Ising model on the triangular bilayer, with J₁, J₁′, Y and h

The infinite triangular bilayer consists of the integer points (x, y, z) with z = 0 or 1, with metric R² = x² + xy + y² + z². Each site has a spin σ = ±1, and H = Σ J σᵢσⱼ + Σ Y σᵢσⱼσₖσₗ − Σ h σᵢ, counting each pair once, with couplings labelled by symmetry class. Y acts on every image of the square (0,0,0), (1,0,0), (0,0,1), (1,0,1) (3/2 per site).

class | R² | example | pairs per site
1 | 1 | (0,0,0) to (1,0,0), Δz = 0 | 3
1′ | 1 | (0,0,0) to (0,0,1), Δz = ±1 | 1/2

Bound the ground-state energy per site, E₀, for (J₁, J₁′, Y, h) = (4, 1, 2, 30), (4, 1, −1, 1) and (4, −2, −1, 2).

With spatial averages M = ⟨σ⟩, C = ⟨σᵢσⱼ⟩ and U = ⟨σᵢσⱼσₖσₗ⟩, the energy per site is E = 3J₁C₁ + (1/2)J₁′C₁′ + (3/2)YU − hM. An inequality that holds in every state of a small cluster can be averaged over all the cluster's symmetry images. That makes it a linear constraint on these moments in any configuration, periodic or not. Below, a, b, c, … are the values on a cluster's sites, in order, and brackets give the classes of their pairs. Each step adds a constraint that the last optimum violates, and minimizes E again. The steps were picked from a wider search, with the final certificate known.

For (4, 1, 2, 30), E = −30M + 12C₁ + (1/2)C₁′ + 3U. Term by term, E ≥ −91/2 at the moments (M, C₁, C₁′, U) = (1, −1, −1, −1).
On the pair a (0,0,0), b (1,0,0) [in class 1], L₁ = ⟨(1−a)(1−b)⟩ = 1 − 2M + C₁ ≥ 0. It was −2 at the last optimum; now linear programming gives E ≥ −43/2 at (1, 1, −1, −1).
On (0,0,0), (0,0,1) [in class 1′], L₂ = ⟨(1−a)(1−b)⟩ = 1 − 2M + C₁′ ≥ 0. It was −2; now E ≥ −41/2 at (1, 1, 1, −1).
On the square a (0,0,0), b (1,0,0), c (0,0,1), d (1,0,1), add these lines, whose means follow the arrows:
  −(ab + cd) → −2C₁
  abcd → U
Over 2⁴ states the least sum is −1, so L₃ = 1 − 2C₁ + U ≥ 0. It was −2; now E ≥ −18 at (1/2, 0, 0, −1).
On a (0,0,0), b (1,0,0), c (0,1,0), d (0,0,1), e (1,0,1), add:
  −(a + b + d + e) − 2c → −6M
  2(ab + de) + ac + bc → 6C₁
  −(ad + be) → −2C₁′
  cd + ce − (ae + bd) → 0, in a further class 2, with R² = 2
  2abde → 2U
Over 2⁵ states the least sum is −4, so L₄ = 2 − 3M + 3C₁ − C₁′ + U ≥ 0. It was −1/2; now E ≥ −173/10 at (3/5, 1/5, 1/5, −3/5).
On a (0,0,0), b (1,0,0), c (0,1,0), d (0,0,1), e (1,0,1), f (0,1,1), add:
  abde + acdf + bcef → 3U
Over 2⁶ states the least sum is −1, so L₅ = 1 + 3U ≥ 0. It was −4/5; now E ≥ −101/6 at (2/3, 1/3, 1/3, −1/3).
The certificate is E + 101/6 = (29/2)L₁ + (1/2)L₂ + (5/4)L₃ + (7/12)L₅, in which no term is negative. From above, a search of periodic cells suggests σ = −1 only at (0,0,1), with periods (1,1,0), (−1,2,0) (6-site cell). Per cell 6 of 18 and 1 of 3 pairs are antiparallel, which matches the optimum, so E₀ = −101/6.
Relative to the ordering energy (a uniformly random configuration’s energy minus this one’s), 101/6, the gap went 170%, 28%, 22%, 6.9%, 2.8%, 0, and dropping one constraint reopens it to 34% (L₁), 4.0% (L₂), 9.9% (L₃) or 2.8% (L₅). For general couplings the multipliers are (h − J₁′)/2 on L₁, J₁′/2 on L₂, (h − 6J₁ − J₁′)/4 on L₃ and (6J₁ + J₁′ + 6Y − h)/12 on L₅. Varying h alone, the proof holds for 25 ≤ h ≤ 37. Below 25 the structure is beaten by σ = −1 only where x − y + z ≡ 0 mod 3 (6-site cell), with moments (1/3, −1/3, −1/3, −1/3). Above 37 it is beaten by σ = +1 everywhere, with moments (1, 1, 1, 1).

For (4, 1, −1, 1), E = −M + 12C₁ + (1/2)C₁′ − (3/2)U. With L₁ to L₅, E ≥ −14 at (0, −1, −1, 1).
On (0,0,0), (1,0,0), (0,1,0) [all pairs in class 1], ⟨(a+b+c)²⟩ = 3 + 6C₁ ≥ 1, as the sum is odd, so L₆ = 1 + 3C₁ ≥ 0. It was −2; now E ≥ −6 at (1/3, −1/3, −1/3, 1).
The certificate is E + 6 = (1/2)L₂ + 4L₆ + (3/2)(1 − U). Take σ = −1 only where y + z ≡ 0 mod 2 (4-site cell). Per cell 8 of 12 and 2 of 2 pairs are antiparallel, and the moments are (0, −1/3, −1, 1), so E₀ = −6.
Relative to the ordering energy, 6, the gap went 133%, 0, and dropping one constraint reopens it to 5.6% (L₂) or 133% (L₆). The simpler choice of σ = +1 everywhere has moments (1, 1, 1, 1), so the certificate's nonzero term is L₆ = 4, and it lies 4·4 = 16 above the lower bound.

For (4, −2, −1, 2), E = −2M + 12C₁ − C₁′ − (3/2)U. With L₁ to L₆, E ≥ −43/6 at (1/3, −1/3, 1, 1).
The certificate is E + 43/6 = L₁ + (11/3)L₆ + (1 − C₁′) + (3/2)(1 − U). Take σ = −1 only where x − y ≡ 0 mod 3 (6-site cell). Per cell 12 of 18 and 0 of 3 pairs are antiparallel, which matches the optimum, so E₀ = −43/6.
Relative to the ordering energy, 43/6, dropping one constraint reopens the gap to 93% (L₆). Dropping just L₁ costs nothing. For general couplings the multipliers are h/2 on L₁, (6J₁ − h)/6 on L₆, −J₁′/2 on (1 − C₁′) and −3Y/2 on (1 − U). Varying h alone, the proof holds for 0 ≤ h ≤ 24. Above 24 the structure is beaten by σ = +1 everywhere, with moments (1, 1, 1, 1).

The searches whose results were kept took 0.5 s.